Electrons at fillings 1/4, 2/5 and 5/7 of bilayer graphene's N = 2 Landau level, above a metal gate

Spin-polarized electrons on the infinite plane are confined to bilayer graphene's N = 2 Landau level, with ν particles per flux quantum. Lengths are in magnetic lengths ℓ, and energies in e²/ℓ. A metal plane at distance 0.5 gives each charge an opposite image. The pair potential is v(r) = 1/r − 1/√(r² + 1), with transform v̂(k) = 2π(1 − exp(−k))/k. The level's form factor is F = 1 − (1/2)x + (1/16)x², with x = k². We bound ε, the least interaction energy per particle less the uniform mean field, in this projected model.

Bounds are rounded outwards: lower ones and their terms down, and upper ones (the trial states' energies) up. Gaps and percentages come from the printed numbers.

The guiding centres Rⱼ have a structure factor s = ⟨|Σⱼ exp(ik·Rⱼ)|²⟩/N ≥ 0, averaged over angles and without the mean density's peak. Write x = k² and [f] = ∫s f exp(−x/2) dx. A particle has on average aₘ = 2ν − 2(−1)ᵐ + [Lₘ] ≥ 0 partners of relative angular momentum m, with Laguerre's Lₘ(x). The statistics make aₘ = 0 for even m. Pairs of holes can't be negative in number either, so aₘ ≥ 8 − 4/ν for odd m. With U = (1 − (1/2)x + (1/16)x²)² v̂/(4π), ε = ε₀ + [U]/2, where ε₀ = −½∫U exp(−x/2) dx = −0.1377458, rounded down. Since s ≥ 0, any W ≤ U has [W] ≤ [U]. A certificate is a W whose moment the constraints bound from below. Interval arithmetic proves each inequality for all x > 0.

Those are the pair constraints. For three-fermion operators O, ⟨O†O + OO†⟩ ≥ 0 gives matrix conditions on the same unknowns. T2 is for a pair with odd m and a hole with angular momentum j about it, up to some m + j. Its diagonal is aₘ/4 + [ψ] ≥ 1, where ψ = 2(i!/(i + l)!) xˡ Lᵢ⁽ˡ⁾(x)² exp(−x/2), i = min(m, j) and l = |m − j|. T1 is for three particles, up to some total angular momentum, and starts with 3a₁ + a₃ ≥ 16 − 16/(3ν).

ν = 1/4.
W = 0.12084L₀ + 0.06617L₁ + 0.04211L₂ + 0.0068L₃ + 0.01473L₄ + 0.00185L₅ = 0.2525 − 0.23896x + 0.16939x²/2 − 0.08422x³/6 + 0.02398x⁴/24 − 0.00185x⁵/120 ≤ U

x | 0.5 | 1 | 1.9 | 4 | 6.6 | 10 | 15.5
U | 0.2101 | 0.1000 | 0.0206 | 0 | 0.0321 | 0.7666 | 8.507
W | 0.1525 | 0.0852 | 0.0206 | −0.0066 | 0.0320 | 0.7457 | 8.505

So [W] = 0.20572 − 0.505ν + 0.06617a₁ + 0.0068a₃ + 0.00185a₅, and ε ≥ −0.13775 + 0.03973 = −0.09802.

ν = 2/5.
W = 0.073L₀ + 0.038L₁ + 0.0271L₂ + 0.0117L₄ + 0.001L₅ = 0.1508 − 0.144x + 0.1073x²/2 − 0.0568x³/6 + 0.0167x⁴/24 − 0.001x⁵/120 ≤ U

x | 0.5 | 1 | 2 | 2.7 | 4 | 6.7 | 10 | 15
U | 0.2101 | 0.1000 | 0.0167 | 0.0027 | 0 | 0.0371 | 0.7666 | 7.230
W | 0.0911 | 0.0517 | 0.0125 | 0.0026 | −0.0031 | 0.0368 | 0.7341 | 7.010

So [W] = 0.1456 − 0.3016ν + 0.038a₁ + 0.001a₅, and ε ≥ −0.13775 + 0.01248 = −0.12527.

ν = 5/7.
W = 0.095L₀ + 0.051L₁ + 0.032L₂ + 0.001L₃ + 0.012L₄ + 0.001L₅ = 0.192 − 0.171x + 0.117x²/2 − 0.059x³/6 + 0.017x⁴/24 − 0.001x⁵/120 ≤ U

x | 0.5 | 1 | 2.2 | 4 | 7.8 | 10 | 15 | 20.1
U | 0.2101 | 0.1000 | 0.0107 | 0 | 0.1369 | 0.7666 | 7.230 | 28.94
W | 0.1199 | 0.0704 | 0.0104 | −0.0125 | 0.1322 | 0.7487 | 7.133 | 28.81

So [W] ≥ 0.024914 + 0.051(a₁ − 12/5) + 0.001(a₃ − 12/5) + 0.001(a₅ − 12/5), and ε ≥ −0.137746 + 0.012457 = −0.125289.

Upper bounds come from Hartree–Fock states. Uniform occupation gives νε₀, and each density wave adds its direct energy less its exchange. Each crystal starts as named and is iterated towards self-consistency, which changes its pattern where marked. Four crystals that converged poorly, and one with nearly the same aₘ as another, are left out.

State | ν = 1/4 | ν = 2/5 | ν = 5/7
uniform occupation | −0.0344 | −0.0550 | −0.09838
stripes | −0.0739 (period 4.5) | −0.0936 (period 4) | −0.11447 (period 4.3)
triangular Wigner crystal | −0.0870 | −0.1015 | −0.11947 (of holes)
triangular crystal of 2-particle bubbles | – | −0.0882 | −0.10799 (of holes)
triangular crystal of 3-particle bubbles | – | −0.0721 | −0.11589 (of holes, relaxed to another pattern)

Optimized lower bounds follow, first from the pair constraints up to a given m, and last with one group of them left out.

Constraints | ν = 1/4 | ν = 2/5 | ν = 5/7 | Time
s ≥ 0 alone | −0.1378 | −0.1378 | −0.13775 | –
m ≤ 1 | −0.1355 | −0.1377 | −0.13719 | 0.03 s
m ≤ 3 | −0.1170 | −0.1341 | −0.13145 | 0.06 s
m ≤ 5 | −0.0980 | −0.1250 | −0.12507 | 0.05 s
m ≤ 7 | −0.0980 | −0.1243 | −0.12456 | 0.06 s
m ≤ 11 | −0.0975 | −0.1243 | −0.12436 | 0.08 s
m ≤ 15 | −0.0971 | −0.1241 | −0.12422 | 0.1 s
m ≤ 19 | −0.0970 | −0.1241 | −0.12419 | 0.1 s
pairs and T1 to 15 | −0.0970 | −0.1237 | −0.12419 | 0.3 s
pairs and T2 to 4 | −0.0970 | −0.1241 | −0.12419 | 0.2 s
pairs and T2 to 10 | −0.0961 | −0.1199 | −0.12385 | 0.4 s
pairs and T1 to 15 and T2 to 16 | −0.0934 | −0.1189 | −0.12282 | 1.4 s
m ≤ 19 without the statistics' zeros | −0.0976 | −0.1246 | −0.12486 | –
m ≤ 19 without aₘ ≥ 0 | −0.1344 | −0.1351 | −0.12419 | –
m ≤ 19 without hole pairs | – | – | −0.13646 | –

With gaps relative to the best trial state's gain over uniform occupation:
At ν = 1/4, −0.0934 ≤ ε ≤ −0.0870 (12%); T1 and T2 close 36% of the gap that pairs leave.
At ν = 2/5, −0.1189 ≤ ε ≤ −0.1015 (37%); T1 and T2 close 23% of the gap that pairs leave.
At ν = 5/7, −0.12282 ≤ ε ≤ −0.11947 (16%); T1 and T2 close 29% of the gap that pairs leave.

The first amplitudes at the relaxations' optima are uncertified, and 0 means under 0.0005.

m | 1 | 3 | 5 | 7
pseudopotential Vₘ | 0.107 | 0.0295 | 0.0136 | 0.00568
ν = 1/4: aₘ with pair constraints | 0 | 0 | 0.60 | 5.27
with T1 and T2 | 0 | 0.05 | 2.01 | 1.72
in the best trial state | 0.06 | 0.54 | 1.42 | 1.78
ν = 2/5: aₘ with pair constraints | 0 | 2.83 | 0.89 | 4.29
with T1 and T2 | 0.05 | 3.04 | 1.65 | 0.71
in the best trial state | 0.58 | 2.01 | 2.11 | 1.28
ν = 5/7: aₘ with pair constraints | 2.40 | 2.57 | 2.92 | 4.33
with T1 and T2 | 2.40 | 2.68 | 3.19 | 2.99
in the best trial state | 2.45 | 2.76 | 3.12 | 3.10